Ground state of a quantum graph with one independent loop and four Dirichlet ends

The wires are AB, AC, BD, BE, DF, EG, EH, FH, HI, IJ, JK, JL, JM, AO, DO, FO, IO of length 1. On each, the Hamiltonian is −d²/dx². At an end marked O, ψ = 0. At the vertices A to M, ψ is continuous and its outgoing slopes add up to zero. Bound the lowest level λ₁.

Bounds are rounded outwards (lower ones down, upper ones up), and the tabulated energies are rounded up. Gaps come from the printed bounds.

The total length is 17, and cutting AC, EG, IJ, JK, JL or JM would isolate a part from O, so rearrangement onto an interval with one free end gives λ₁ ≥ π²/1156 ≥ 0.00853.

The torsion function w solves −w″ = 1. Its vertex values, named after the vertices, obey Σ(own − neighbour's)/ℓ = Σℓ/2, summed over a vertex's wires, of lengths ℓ:

6A − 2B − 2C = 3
−2A + 6B − 2D − 2E = 3
−2A + 2C = 1
−2B + 6D − 2F = 3
−2B + 6E − 2G − 2H = 3
−2D + 6F − 2H = 3
−2E + 2G = 1
−2E − 2F + 6H − 2I = 3
−2H + 6I − 2J = 3
−I + 4J − K − L − M = 2
−2J + 2K = 1
−2J + 2L = 1
−2J + 2M = 1

So (A, B, C, D, E, F, G, H, I, J, K, L, M) = (20, 28, 23, 19, 36, 20, 39, 32, 31, 52, 55, 55, 55)/6.

wire | ℓ | w, with x from the first end | maximum | ∫w | ∫w²
AB | 1 | 10/3 + 11x/6 − x²/2 | 14/3 at B | 49/12 | 16.82
AC | 1 | 10/3 + x − x²/2 | 23/6 at C | 11/3 | 13.47
BD | 1 | 14/3 − x − x²/2 | 14/3 at B | 4 | 16.19
BE | 1 | 14/3 + 11x/6 − x²/2 | 6 at E | 65/12 | 29.49
DF | 1 | 19/6 + 2x/3 − x²/2 | 61/18 at x = 2/3 | 10/3 | 11.11
EG | 1 | 6 + x − x²/2 | 13/2 at G | 19/3 | 40.13
EH | 1 | 6 − x/6 − x²/2 | 6 at E | 23/4 | 33.10
FH | 1 | 10/3 + 5x/2 − x²/2 | 16/3 at H | 53/12 | 19.84
HI | 1 | 16/3 + x/3 − x²/2 | 97/18 at x = 1/3 | 16/3 | 28.45
IJ | 1 | 31/6 + 4x − x²/2 | 26/3 at J | 7 | 50.02
JK | 1 | 26/3 + x − x²/2 | 55/6 at K | 9 | 81.02
JL | 1 | 26/3 + x − x²/2 | 55/6 at L | 9 | 81.02
JM | 1 | 26/3 + x − x²/2 | 55/6 at M | 9 | 81.02
AO | 1 | 10/3 − 17x/6 − x²/2 | 10/3 at A | 7/4 | 3.99
DO | 1 | 19/6 − 8x/3 − x²/2 | 19/6 at D | 5/3 | 3.61
FO | 1 | 10/3 − 17x/6 − x²/2 | 10/3 at F | 7/4 | 3.99
IO | 1 | 31/6 − 14x/3 − x²/2 | 31/6 at I | 8/3 | 9.34

For a positive function, the least value of −w″/w is a lower bound (Barta), so λ₁ ≥ 1/max w ≥ 0.1090. As a trial state, w gives λ₁ ≤ ∫w/∫w² ≈ 84.17/522.6, at most 0.1611.

Grounding one more vertex (ψ = 0 there) gives a lowest level of at most λ₂. The new torsion function peaks at 8.827 for A, 215/26 for B, 9.008 for C, 317/37 for D, 23/3 for E, 8.176 for F, 401/48 for G, 13/2 for H, 4.602 for I, 5.211 for J, 5.645 for K, 5.645 for L and 5.645 for M. With I grounded it has A = 275/98, B = 177/49, C = 162/49, D = 17/7, E = 201/49, F = 213/98, G = 451/98, H = 127/49, J = 7/2, K = 4, L = 4, M = 4 and peaks at G, so Barta gives λ₂ ≥ 0.217.

With more digits, the energy of w is 84.167/522.63 ≈ 0.16105, and its variance is 17/522.63 − 0.16105² ≈ 0.00659. Temple's bound is 0.16105 − 0.00659/(0.217 − 0.16105), so λ₁ ≥ 0.0432, no better than Barta's 0.1090. Each further step solves −v″ = w and replaces w by v. The table gives its energy and variance, and Temple's bound both with λ₂ ≥ 0.217 and with λ₂ ≥ 0.304, which an exact count of levels proves.

step | upper | variance | lower, with 0.217 | with 0.304 | smaller gap/upper | time so far
1 | 0.1611 | 0.00659 | 0.0432 | 0.1149 | 29% | <1 ms
2 | 0.14702 | 0.000633 | 0.1379 | 0.1429 | 2.8% | 3 ms
3 | 0.144024 | 0.0001384 | 0.14212 | 0.14315 | 0.61% | 6 ms
4 | 0.14336 | 3.1×10⁻⁵ | 0.14293 | 0.14316 | 0.14% | 8 ms

With the bound on λ₂ at 2.12 times the last energy, this converges slowly. On a wire of length ℓ, a solution of energy k² is fixed by its end values, which allows an exact count. The number of levels below k² is Σ⌊kℓ/π⌋ plus the number of negative Gaussian pivots of the vertex matrix with diagonal Σ cot kℓ and off-diagonals −1/sin kℓ.

Here every kℓ is below π, so only the pivots count.

k | pivots, A to M | count
0.3783 | 7.55, 6.58, 1.40, 6.32, 6.08, 6.34, 1.30, 3.65, 5.54, 8.74, 1.68, 1.26, 0.00058 | 0
0.3784 | 7.55, 6.58, 1.40, 6.32, 6.08, 6.34, 1.30, 3.65, 5.54, 8.74, 1.68, 1.26, −0.00023 | 1

The count alone gives 0.143110 ≤ λ₁ ≤ 0.143187. The iteration's best lower bound is sharper, so in all 0.14316 ≤ λ₁ ≤ 0.143187.